An electron in a tetragonal nanocrystal with 20 facets

In nm, the crystal is cut out by x + y ≤ 5, x + y + z ≤ 9 and x + 2z ≤ 11, with their images under all sign changes and the exchange of x and y. Bound the lowest eigenvalue λ of the continuum −∇² with hard walls, and the confinement energy 38.1λ/m meV for an effective mass of m = 0.13 electron masses.

Bounds are rounded outwards (lower ones down, upper ones up). Gaps, percentages and energies in meV come from the printed bounds.

facet | copies | corners | area | distance from (0, 0, 0) | copies×area/distance
x + y = 5 | 4 | (5, 0, −3), (3, 2, −4), (2, 3, −4), (0, 5, −3), (0, 5, 3), (2, 3, 4), (3, 2, 4), (5, 0, 3) | 36√2 | 5√2/2 | 288/5
x + y + z = 9 | 8 | (3, 2, 4), (2, 3, 4), (7/3, 7/3, 13/3) | √3/6 | 3√3 | 4/9
x + 2z = 11 | 8 | (7/3, −7/3, 13/3), (3, −2, 4), (5, 0, 3), (3, 2, 4), (7/3, 7/3, 13/3), (0, 0, 11/2) | 37√5/6 | 11√5/5 | 740/33

The volume is 240 + 4 + 1628/9 = 3824/9, and a ball of that volume has a lower level (Faber–Krahn), so λ ≥ 0.4537. A trial state that is constant on scaled copies of the surface gives λ ≤ π²Σ(area/distance)/(3×volume) ≈ π²×80.469/(3×424.89), at most 0.6231.

The section at height z or −z has the area S = 50 for 0 ≤ z ≤ 3, −94 + 96z − 16z² for 3 ≤ z ≤ 4, 146 − 20z − 2z² for 4 ≤ z ≤ 13/3 and 484 − 176z + 16z² for 13/3 ≤ z ≤ 11/2. By Faber–Krahn in the plane it costs at least V = (2.4048255…)²π/S, so the lowest level of −f″ + Vf is a lower bound. With each slab's least V, integrate −f″ + Vf = 0.459f downwards from f(11/2) = 0:

down to z | largest S | V ≥ | −f′/f
5.25 | 1.000 | 18.1 | 5.37
5 | 4.000 | 4.54 | 2.82
4.75 | 9.000 | 2.01 | 1.90
4.5 | 16.00 | 1.13 | 1.41
4.25 | 24.88 | 0.730 | 1.09
4 | 34.00 | 0.534 | 0.873
3.75 | 41.00 | 0.443 | 0.713
3.5 | 46.00 | 0.394 | 0.591
3.25 | 49.00 | 0.370 | 0.496
3 | 50.00 | 0.363 | 0.419
2.75 | 50.00 | 0.363 | 0.358
2.5 | 50.00 | 0.363 | 0.306
2.25 | 50.00 | 0.363 | 0.262
2 | 50.00 | 0.363 | 0.223
1.75 | 50.00 | 0.363 | 0.189
1.5 | 50.00 | 0.363 | 0.157
1.25 | 50.00 | 0.363 | 0.128
1 | 50.00 | 0.363 | 0.101
0.75 | 50.00 | 0.363 | 0.075
0.5 | 50.00 | 0.363 | 0.050
0.25 | 50.00 | 0.363 | 0.026
0 | 50.00 | 0.363 | 0.0016

With no node and f still growing at the middle, λ ≥ 0.459. Among states even under x → −x, y → −y and z → −z, Liu's Crouzeix–Raviart bound (9510 faces) puts the first two levels above 0.486 and 1.23. Given the second, Lehmann–Goerisch turns each Ritz upper bound into a lower one, here with polynomials on 74 tetrahedra:

degree | functions | lower | upper | gap/upper | time
2 | 102 | 0.5086 | 0.5168 | 1.6% | 20 ms
3 | 338 | 0.51184 | 0.51206 | 0.043% | 40 ms
4 | 796 | 0.511920 | 0.511957 | 0.0072% | 90 ms
6 | 2674 | 0.5119360 | 0.5119412 | 0.0010% | 0.5 s

With 0.5119360 ≤ λ ≤ 0.5119412, the energy is 150.036 to 150.039 meV, of which Faber–Krahn proves 89% and the slices 90%. The lowest level that is odd under x → −x lies in [1.11748, 1.11764], by the same method, so it is 177.46 to 177.52 meV higher. The lowest level that is odd under z → −z lies in [0.85857, 0.85875], by the same method, so it is 101.58 to 101.65 meV higher.